A correlation in the lattice gas on the bilayer square lattice with two types of bond

The infinite bilayer square lattice has sites A and B in each cell (x,y). With a bare letter meaning cell 0, the bonds of type 1 are the translates of A–A(1,0), A–A(0,1), B–B(1,0) and B–B(0,1); those of type 2 are the translates of A–B. Each site holds n = 0 or 1 particles. The Boltzmann weight has a factor (3/2)^(nᵢnⱼ) for each bond of type 1, (1/2)^(nᵢnⱼ) for each bond of type 2 and (1/4)^nᵢ for each site. Bound ⟨nᵢnⱼ⟩ on sites B and B(0,1), averaged over the lattice's symmetries, in any periodic Gibbs state.

Bounds are rounded outwards (lower ones down, upper ones up), and the gaps between them come from the printed numbers.

Averaging over lattice symmetries keeps a state Gibbs. In a Gibbs state any finite set of free sites has Boltzmann probabilities given its boundary (the Dobrushin–Lanford–Ruelle equations), but the boundary's distribution is unknown. So any quantity's average lies between its least and greatest conditional mean, and terms that average to zero by symmetry may be added to it first. The tables give these conditional means, with one boundary state for each distinct row of means, and in each ⟨X⟩ is the wanted average.

Let site 0 = A be free, with the boundary 1 = A(1,0), 2 = A(−1,0), 3 = A(0,1), 4 = A(0,−1), 5 = B. Take X = (n₀n₁ + n₀n₂ + n₀n₃ + n₀n₄)/4, Y = n₀, V = (n₁ + n₂ + n₃ + n₄)/4 and W = n₅. By symmetry ⟨Y⟩ = ⟨V⟩ and ⟨Y⟩ = ⟨W⟩.
boundary | odds 0:1 | X | Y | V | W | X + (4/11)(Y − V) − (1/15)(Y − W) | X + (5/6)(Y − V) − (1/15)(Y − W)
00000 | 4:1 | 0 | 1/5 | 0 | 0 | 0.059 | 0.153
00001 | 8:1 | 0 | 1/9 | 0 | 1 | 0.100 | 0.152
00010 | 8:3 | 3/44 | 3/11 | 1/4 | 0 | 141/2420 | 0.069
00011 | 16:3 | 3/76 | 3/19 | 1/4 | 1 | 0.062 | 0.019
00110 | 16:9 | 9/50 | 9/25 | 1/2 | 0 | 0.105 | 0.039
00111 | 32:9 | 9/82 | 9/41 | 1/2 | 1 | 0.060 | −0.072
01110 | 32:27 | 81/236 | 27/59 | 3/4 | 0 | 0.206 | 0.069
01111 | 64:27 | 81/364 | 27/91 | 3/4 | 1 | 0.105 | −0.108
11110 | 64:81 | 81/145 | 81/145 | 1 | 0 | 0.361 | 334/2175
11111 | 128:81 | 81/209 | 81/209 | 1 | 1 | 0.206 | −0.082
X + (4/11)(Y − V) − (1/15)(Y − W) is least at 00010, so ⟨X⟩ ≥ 141/2420. X + (5/6)(Y − V) − (1/15)(Y − W) is greatest at 11110, so ⟨X⟩ ≤ 334/2175.

Let sites 0 = A and 1 = B be free, with the boundary 2 = A(1,0), 3 = A(−1,0), 4 = A(0,1), 5 = A(0,−1), 6 = B(1,0), 7 = B(−1,0), 8 = B(0,1), 9 = B(0,−1). Take X = (n₀n₂ + n₀n₃ + n₀n₄ + n₀n₅ + n₁n₆ + n₁n₇ + n₁n₈ + n₁n₉)/8, Y = (n₀ + n₁)/2 and V = (n₂ + n₃ + n₄ + n₅ + n₆ + n₇ + n₈ + n₉)/8. By symmetry ⟨Y⟩ = ⟨V⟩.
boundary | odds 00:01:10:11 | X | Y | V | X + (1/3)(Y − V) | X + (7/9)(Y − V)
00000000 | 32:8:8:1 | 0 | 9/49 | 0 | 0.061 | 0.143
00000001 | 64:24:16:3 | 27/856 | 23/107 | 1/8 | 0.062 | 0.102
00000011 | 128:72:32:9 | 81/964 | 61/241 | 1/4 | 0.085 | 0.086
00000111 | 256:216:64:27 | 0.162 | 167/563 | 3/8 | 0.136 | 0.101
00001111 | 512:648:128:81 | 0.26625 | 0.34259 | 1/2 | 0.214 | 0.14382
00010001 | 128:48:48:9 | 57/932 | 57/233 | 1/4 | 83/1398 | 0.057
00010011 | 256:144:96:27 | 0.111 | 147/523 | 3/8 | 0.080 | 0.038
00010111 | 512:432:192:81 | 0.186 | 0.323 | 1/2 | 0.127 | 0.048
00011111 | 1024:1296:384:243 | 0.288 | 0.367 | 5/8 | 0.202 | 0.087
00110011 | 512:288:288:81 | 0.1578 | 0.3157 | 1/2 | 0.096 | 0.014
00110111 | 1024:864:576:243 | 0.229 | 0.356 | 5/8 | 0.139 | 0.020
00111111 | 2048:2592:1152:729 | 0.327 | 0.399 | 3/4 | 0.210 | 0.054
01110111 | 2048:1728:1728:729 | 0.296 | 0.394 | 3/4 | 0.177 | 0.019
01111111 | 4096:5184:3456:2187 | 0.3888 | 0.4360 | 7/8 | 0.242 | 0.047
11111111 | 8192:10368:10368:6561 | 0.477 | 0.477 | 1 | 0.303 | 0.070
X + (1/3)(Y − V) is least at 00010001, so ⟨X⟩ ≥ 83/1398. X + (7/9)(Y − V) is greatest at 00001111, so ⟨X⟩ ≤ 0.1439.

Using every such identity gives a linear program for the boundary states' probabilities. Each row below adds one set of free sites, which replaces any that it contains. Gaps are relative to |⟨nᵢnⱼ⟩|, which is 0.0776 at the last row's midpoint.
region added | unknowns | ⟨nᵢnⱼ⟩ ≥ | ⟨nᵢnⱼ⟩ ≤ | gap | time
each single site | 12 | 0.058 | 0.153 | 122% | <0.01 s
A, A(0,1) | 88 | 0.071 | 0.085 | 18% | 0.02 s
A, B | 122 | 0.071 | 0.084 | 17% | 0.04 s
A, A(1,0), A(0,1) | 578 | 0.0729 | 0.0801 | 9.3% | 0.4 s
A, B, A(0,1) | 1,120 | 0.0759 | 0.0798 | 5.0% | 3 s
A, B, A(1,0), A(0,1) | 1,056 | 0.0762 | 0.0797 | 4.5% | 3 s
A(1,−1), A, A(1,0), B(1,0), A(2,0), A(1,1) | 618 | 0.0764 | 0.0788 | 3.1% | 1 s

In row 3, the range is [0.018, 0.285] from one region and its own symmetries alone, [0.066, 0.109] with identities between single sites and [0.071, 0.087] with those between pairs. With the weight (3/2)^(nᵢnⱼ) changed to w^(nᵢnⱼ), row 3 gives [0.042, 0.044] at w = 8/7, [0.049, 0.053] at w = 5/4, [0.149, 0.215] at w = 2 and [0.560, 0.669] at w = 3.